Which of these steps are valid? Checking proposed lower bounds for the ²D° energy of Ge²⁵⁺

In Ge²⁵⁺, N = 7 electrons move around a fixed nucleus of charge Z = 32. In atomic units their nonrelativistic Hamiltonian is H = Σ h_i + Σ 1/r_ij, with h = −½∇² − Z/r and the second sum over the 21 pairs. We bound E, the lowest energy with total spin S = 1/2, orbital angular momentum L = 2 and odd parity, in the continuum and not just in a basis set. H conserves those and the z components of S and L, so we fix them all. States and levels of H always mean those of this sector. Working is shown rounded, but the final bounds have been verified in interval arithmetic from the exact integrals. Bounds on E are rounded outwards, and other bounds may be too. Some working uses unrounded values, so its last digits may not match, and a number printed as zero may only be small.

Shells and pairs
The levels of h are −Z²/2n², which is −512 for the K shell (1s) and −128 for the L shell (2s and 2p). Call everything orthogonal to them external, or X. There h ≥ −Z²/18 = −56.9. The lowest occupation of the shells is K²L⁵, with a one-electron energy of −(13/8)Z² = −1664. Its only ²D° term comes from the configuration 1s² 2s² 2p³. Call it Φ. Here are the hydrogenic pair states, with the mean number of pairs that Φ has in each.
pair | number | ⟨r₁₂⟩ | ⟨1/r₁₂⟩
1s² ¹S | 1 | 0.06836 | 20.00
1s2s ¹S | 1 | 0.1928 | 7.418
1s2s ³S | 3 | 0.1957 | 6.014
1s2p ¹P° | 3/2 | 0.1596 | 8.316
1s2p ³P° | 9/2 | 0.1682 | 7.223
2s² ¹S | 1 | 0.2645 | 4.812
2s2p ¹P° | 3/2 | 0.2102 | 6.125
2s2p ³P° | 9/2 | 0.2783 | 4.250
2p² ¹S | 0 | 0.2135 | 6.938
2p² ³P | 3/2 | 0.2256 | 5.250
2p² ¹D | 3/2 | 0.2208 | 5.925
The pairs 2s² ¹S and 2p² ¹S have the same symmetry. The element between them is 0.05899 for r₁₂.

The upper bound
Summed over the pairs, the repulsion is 20.00 + 7.418 + 3·6.014 + (3/2)·8.316 + (9/2)·7.223 + 4.812 + (3/2)·6.125 + (9/2)·4.250 + (3/2)·5.250 + (3/2)·5.925 = 140.3, so the hydrogenic state has the energy −1523.7. With Z − q in place of Z in its orbitals, it has −(13/8)(Z² − q²) + 4.385(Z − q). That is least at q = 1.35, and gives E ≤ −1526.6. Hydrogenic orbitals with the separate charges 31.6 for 1s, 30.2 for 2s and 29.1 for 2p, made orthogonal in order of n, give E ≤ −1528.3.

A valid lower bound to start from
Bazley's inequality says that 1/r₁₂ ≥ Π(Π r₁₂ Π)⁻¹Π for any projector Π on pair states. For each pair we may choose Π according to where the other electrons are, since that commutes with everything that acts on the pair. Take Π to project on the KK, KL or LL pair states, whichever makes the number of K electrons 2. The resulting Hamiltonian conserves the occupation of the shells. With two K electrons, each pair within the K and L shells keeps a repulsion of 1/⟨r₁₂⟩. The exception is 2s² ¹S with 2p² ¹S, whose 2 × 2 matrix has to be inverted. That gives them 4.029 and 4.991, with −1.113 between them. All other pairs keep nothing.

Φ keeps a repulsion of 14.63 + 5.186 + 3·5.111 + (3/2)·6.264 + (9/2)·5.946 + 4.029 + (3/2)·4.757 + (9/2)·3.593 + (3/2)·4.433 + (3/2)·4.530 = 112.1, which gives an energy of −1551.9. Each other occupation that occurs in the sector has a floor under its energy.
occupation | one-electron energy ≥ | lowest term | repulsion kept | floor
K²L⁴X | −1592.9 | 1s² 2s² 2p² with 1s² 2p⁴ ³P | 83.2 | −1509.7
K²L³X² | −1521.8 | 1s² 2s² 2p with 1s² 2p³ ²P° | 58.8 | −1462.9
Of the remaining occupations that symmetry doesn't rule out, K²L²X³ has the lowest floor, −1411.7.
So −1552.0 ≤ E ≤ −1528.3. Here, as exercises, are some proposals for other steps that a proof might take. We set them knowing the answers, and any of them may be wrong on purpose. An operator inequality has to hold in every state, so one test function can refute it, but only an argument can confirm it.

Proposal 1
Keep part of the repulsion in all the other pair states too. With ψ = 1s² ¹S, V = 1/r₁₂ and Q = 1 − |ψ⟩⟨ψ|, use V ≥ 11.4|ψ⟩⟨ψ| + 0.5QVQ.
Check: Bazley's loss Δ = 20.00 − 1/0.06836 = 5.37 is a Schur complement: it is what the coupling QVψ costs when all of QVQ is there to resist it. With only 0.5 of QVQ left, the cost is Δ/0.5 = 10.7, and it is reached by f = [1 + c(r₁₂ − ⟨r₁₂⟩)]ψ with c = 1/(0.5⟨r₁₂⟩) = 29.3. So ψ can keep up to 9.257, and the step is false.

Proposal 2
For the pair state ψ = 1s2p ³P°, use 1/r₁₂ ≥ w|ψ⟩⟨ψ| with w = ⟨1/r₁₂⟩⟨r₁₂⟩²/⟨r₁₂²⟩.
Check: Here w = 7.223·0.1682²/0.03331 = 6.13. The sharpest test is the function f = r₁₂ψ, for which the left side is ⟨f|1/r₁₂|f⟩ = ⟨r₁₂⟩ = 0.168 and the right side is w⟨r₁₂⟩² = 0.173. So the step is false. The most that ψ can keep this way is 1/0.1682 = 5.95.

Proposal 3
Use Onsager's inequality, Σ 1/r_ij ≥ Σ (w∗σ)(r_i) − ½∫σ(w∗σ) − Nw(0)/2 for any charge σ, with w(r) = 1/r for r > 0.075, and (3 − r²/0.075²)/0.15 within.
Check: This w is at most 1/r. The argument also needs the w-energy of the electrons minus σ to be nonnegative, so the Fourier transform of w must be nonnegative. This w is the potential of a charged ball, with the transform (4π/k²)·3(sin u − u cos u)/u³, where u = 0.075k. That is negative at k = 80, so the argument is false.

Proposal 4
Sharpen Bazley's inequality for the KL and LL pairs of Φ, by letting a pair that leaves its shells attract with strength κ = 21. Those pairs now lose Δ = 22.9 of their repulsion, and the parts of ψ/r₁₂ that leave their shells have a total squared norm of σ² = 355. The Schur complement cuts the loss to 1/(1/Δ + κ/σ²) = 9.72. Since −1509.7 − κ is still high enough, E ≥ −1538.8.
Check: The inequality for each pair is right. But a state pays κ once for every pair whose removal leaves the same shells as removing one of those pairs from K²L⁵. The lowest floor after paying is that of K²L⁴X, which has six such pairs, and falls to −1509.7 − 6·21 = −1635.7. So the step is unproved, and that floor is all that it gives.

Proposal 5
Use the screened 2p orbitals of charge 29.1, with projector p, in place of the hydrogenic ones. For l = 1, bound the one-electron operator by h ≥ −131.85p − 71(1 − p).
Check: In the screened orbital itself ⟨h⟩ = −126.95, so no harm shows there. But h couples it to other orbitals. Its squared overlap with the true 2p is [4·29.1·32/61.1²]⁵ = 0.9888. In the true orbital the left side is −128.00, and the right side is −131.85·0.9888 − 71·0.0112 = −131.17. To find a valid coefficient, note that h + 71 has one negative level with l = 1, and that the next level of h is −56.89. So the mean of its inverse in the screened orbital is at most G = −0.9888/57.00 + 0.0112/14.11 = −0.01655. Since that is negative, h + 71 ≥ p/G. Any coefficient of p up to −71 + 1/G = −131.42 is therefore valid, and so is the step.

Proposal 6
Suppose that an outer electron feels the screening potential 4.2/(r + 0.023). Make its levels exactly solvable, with 4.2/(r + 0.023) ≥ 1.7/r − 0.0078/r².
Check: Multiplied by r²(r + 0.023), this says that 2.50r² − 0.0313r + 0.000179 ≥ 0. That needs 0.0313 to be at most 2√(2.50·0.000179) = 0.0424. So the step is valid. The last term lowers (l + ½)² by 0.0156, to 2.23 for l = 1. So the 2p level is at least −(32 − 1.7)²/2(0.5 + √2.23)², or −116.

Proposal 7
Bound the repulsion from above by the kinetic energy, so as to control a term of the wrong sign. For singlet pairs such as 1s2s ¹S, use 1/r₁₂ ≤ 0.012(−½∇₁² − ½∇₂²) + 17.
Check: In that state the two sides are 7.42 and 24.7. The pair's kinetic energy is that of its centre of mass, which can be as small as we like, plus −∇² in the relative position. A singlet's relative motion has even angular momentum, at least l = 0. So we need the lowest such level of the hydrogenic operator −0.012∇² − 1/r, which is −1/(4·0.012) = −20.8, to be at least −17. The step is false.